Anticommuting sets for the transverse-field Ising model on an infinite decorated chain of three sites per cell

Each site has a spin ½ with Pauli matrices X, Y, Z, and a string is a product of these. H is the sum of h over all shifts of the site numbers by multiples of 3. Enclose the ground-state energy per cell, e₀, for
  (a) h = −2Z₁Z₂ − Z₁Z₅ − 4Z₂Z₃ − 4Z₃Z₅ − Z₃Z₆ − 5X₁ − 2X₂ − 2X₃
  (b) h = −2Z₁Z₂ − 2Z₁Z₅ − 2Z₂Z₃ − 2Z₃Z₅ − 2Z₃Z₆ − 3X₁ − 3X₂ − 3X₃
  (c) h = −3Z₁Z₂ − 4Z₁Z₅ − 4Z₂Z₃ − Z₃Z₅ − 3Z₃Z₆ − 4X₁ − 3X₂ − 2X₃

Bounds are rounded outwards (lower ones down, upper ones up). Percentages come from the rounded numbers as printed.

(a) Giving each term its own lowest eigenvalue, e₀ ≥ −21. After averaging the state over shifts, a string and its shifts have the same mean. These terms anticommute:
  Z₁Z₂ with X₁, X₂
  Z₁Z₅ with X₁, X₅
  Z₂Z₃ with X₂, X₃
  Z₃Z₅ with X₃, X₅
  Z₃Z₆ with X₃, X₆
A sum Σ aP of mutually anticommuting strings squares to Σ a², so it is at least −√(Σ a²). Splitting the terms into such groups,
  −5X₁ − 2Z₁Z₂ ≥ −√(25 + 4) = −√29
  −2X₂ − 4Z₂Z₃ ≥ −√(4 + 16) = −2√5
  −2X₃ − 4Z₃Z₅ ≥ −√(4 + 16) = −2√5
  −Z₁Z₅ − Z₃Z₆ ≥ −2 (term by term)
and e₀ ≥ −2 − 4√5 − √29 ≥ −16.3295.

Putting a = ⟨P⟩ gives Σ⟨P⟩² ≤ 1 on any such set. These inequalities can be added with weights, even where the sets overlap. The weighted sets
  7 × {Z₁Z₂, X₁}
  8 × {Z₂Z₃, X₂}
  4 × {Z₁Z₅, X₁}
  7 × {Z₃Z₅, X₃}
  1 × {Z₃Z₅, X₅}
  2 × {Z₃Z₆, X₃}
add up to 7⟨Z₁Z₂⟩² + 4⟨Z₁Z₅⟩² + 8⟨Z₂Z₃⟩² + 8⟨Z₃Z₅⟩² + 2⟨Z₃Z₆⟩² + 11⟨X₁⟩² + 9⟨X₂⟩² + 9⟨X₃⟩² ≤ 29. By Cauchy–Schwarz, with each squared coupling divided by its coefficient in that sum,
  ⟨h⟩² ≤ 29·(4/7 + 1/4 + 16/8 + 16/8 + 1/2 + 25/11 + 4/9 + 4/9) = 681935/2772,
so e₀ ≥ −15.6847.

For an upper bound, take these blocks side by side (unnormalized, with Z = 1 on ↑), repeated every three sites:
  3|↑⟩ + 5|↓⟩ on site 1, with ⟨X₁⟩ = 15/17, ⟨Z₁⟩ = −8/17
  |↑↓⟩ + |↓↑⟩ + 7|↓↓⟩ on sites 2 and 3, with ⟨X₂⟩ = ⟨X₃⟩ = 14/51, ⟨Z₂⟩ = ⟨Z₃⟩ = −49/51, ⟨Z₂Z₃⟩ = 47/51
A term's mean is the product of its parts' means in the blocks. This gives ⟨h⟩ = −2·(−8/17)·(−49/51) − (−8/17)·(−49/51) − 4·(47/51) − 4·(−49/51)·(−49/51) − (−49/51)·(−49/51) − 5·(15/17) − 2·(14/51) − 2·(14/51) ≤ −15.1680.

Hence −15.6847 ≤ e₀ ≤ −15.1680, a gap of 3.4% of the trial energy's depth below the spectrum's mean (at 0). A ring of 12 sites gives −15.250 (uncertified).

(b) Term by term, e₀ ≥ −19. Grouping the terms,
  −3X₁ − 2Z₁Z₂ ≥ −√(9 + 4) = −√13
  −3X₂ − 2Z₂Z₃ ≥ −√(9 + 4) = −√13
  −3X₃ − 2Z₃Z₅ ≥ −√(9 + 4) = −√13
  −2Z₁Z₅ − 2Z₃Z₆ ≥ −4 (term by term)
and e₀ ≥ −4 − 3√13 ≥ −14.8167.

The weighted sets
  3 × {Z₁Z₂, X₁}
  3 × {Z₂Z₃, X₂}
  2 × {Z₁Z₅, X₁}
  1 × {Z₁Z₅, X₅}
  2 × {Z₃Z₅, X₃}
  1 × {Z₃Z₅, X₅}
  3 × {Z₃Z₆, X₃}
add up to 3⟨Z₁Z₂⟩² + 3⟨Z₁Z₅⟩² + 3⟨Z₂Z₃⟩² + 3⟨Z₃Z₅⟩² + 3⟨Z₃Z₆⟩² + 5⟨X₁⟩² + 5⟨X₂⟩² + 5⟨X₃⟩² ≤ 15. By Cauchy–Schwarz,
  ⟨h⟩² ≤ 15·(4/3 + 4/3 + 4/3 + 4/3 + 4/3 + 9/5 + 9/5 + 9/5) = 181,
so e₀ ≥ −√181 ≥ −13.4537.

For an upper bound, take these blocks side by side, repeated every three sites:
  3|↑⟩ + |↓⟩ on site 1, with ⟨X₁⟩ = 3/5, ⟨Z₁⟩ = 4/5
  5|↑⟩ + |↓⟩ on site 2, with ⟨X₂⟩ = 5/13, ⟨Z₂⟩ = 12/13
  5|↑⟩ + |↓⟩ on site 3, with ⟨X₃⟩ = 5/13, ⟨Z₃⟩ = 12/13
This gives ⟨h⟩ = −2·(4/5)·(12/13) − 2·(4/5)·(12/13) − 2·(12/13)·(12/13) − 2·(12/13)·(12/13) − 2·(12/13)·(12/13) − 3·(3/5) − 3·(5/13) − 3·(5/13) ≤ −12.1739.

Hence −13.4537 ≤ e₀ ≤ −12.1739, a gap of 11% of the trial energy's depth below the spectrum's mean (at 0). A ring of 12 sites gives −12.232.

(c) Term by term, e₀ ≥ −24. Grouping the terms,
  −4X₁ − 4Z₁Z₅ ≥ −√(16 + 16) = −4√2
  −3X₂ − 4Z₂Z₃ ≥ −√(9 + 16) = −5
  −2X₃ − 3Z₃Z₆ ≥ −√(4 + 9) = −√13
  −3Z₁Z₂ − Z₃Z₅ ≥ −4 (term by term)
and e₀ ≥ −9 − 4√2 − √13 ≥ −18.2625.

The weighted sets
  3 × {Z₁Z₂, X₁}
  4 × {Z₂Z₃, X₂}
  4 × {Z₁Z₅, X₁}
  1 × {Z₃Z₅, X₅}
  3 × {Z₃Z₆, X₃}
add up to 3⟨Z₁Z₂⟩² + 4⟨Z₁Z₅⟩² + 4⟨Z₂Z₃⟩² + ⟨Z₃Z₅⟩² + 3⟨Z₃Z₆⟩² + 7⟨X₁⟩² + 5⟨X₂⟩² + 3⟨X₃⟩² ≤ 15. By Cauchy–Schwarz,
  ⟨h⟩² ≤ 15·(9/3 + 16/4 + 16/4 + 1 + 9/3 + 16/7 + 9/5 + 4/3) = 2144/7,
so e₀ ≥ −17.5011.

For an upper bound, take these blocks side by side, repeated every three sites:
  |↑⟩ + 4|↓⟩ on site 1, with ⟨X₁⟩ = 8/17, ⟨Z₁⟩ = −15/17
  |↑↓⟩ + |↓↑⟩ + 7|↓↓⟩ on sites 2 and 3, with ⟨X₂⟩ = ⟨X₃⟩ = 14/51, ⟨Z₂⟩ = ⟨Z₃⟩ = −49/51, ⟨Z₂Z₃⟩ = 47/51
This gives ⟨h⟩ = −3·(−15/17)·(−49/51) − 4·(−15/17)·(−49/51) − 4·(47/51) − (−49/51)·(−49/51) − 3·(−49/51)·(−49/51) − 4·(8/17) − 3·(14/51) − 2·(14/51) ≤ −16.5678.

Hence −17.5011 ≤ e₀ ≤ −16.5678, a gap of 5.6% of the trial energy's depth below the spectrum's mean (at 0). A ring of 12 sites gives −16.668.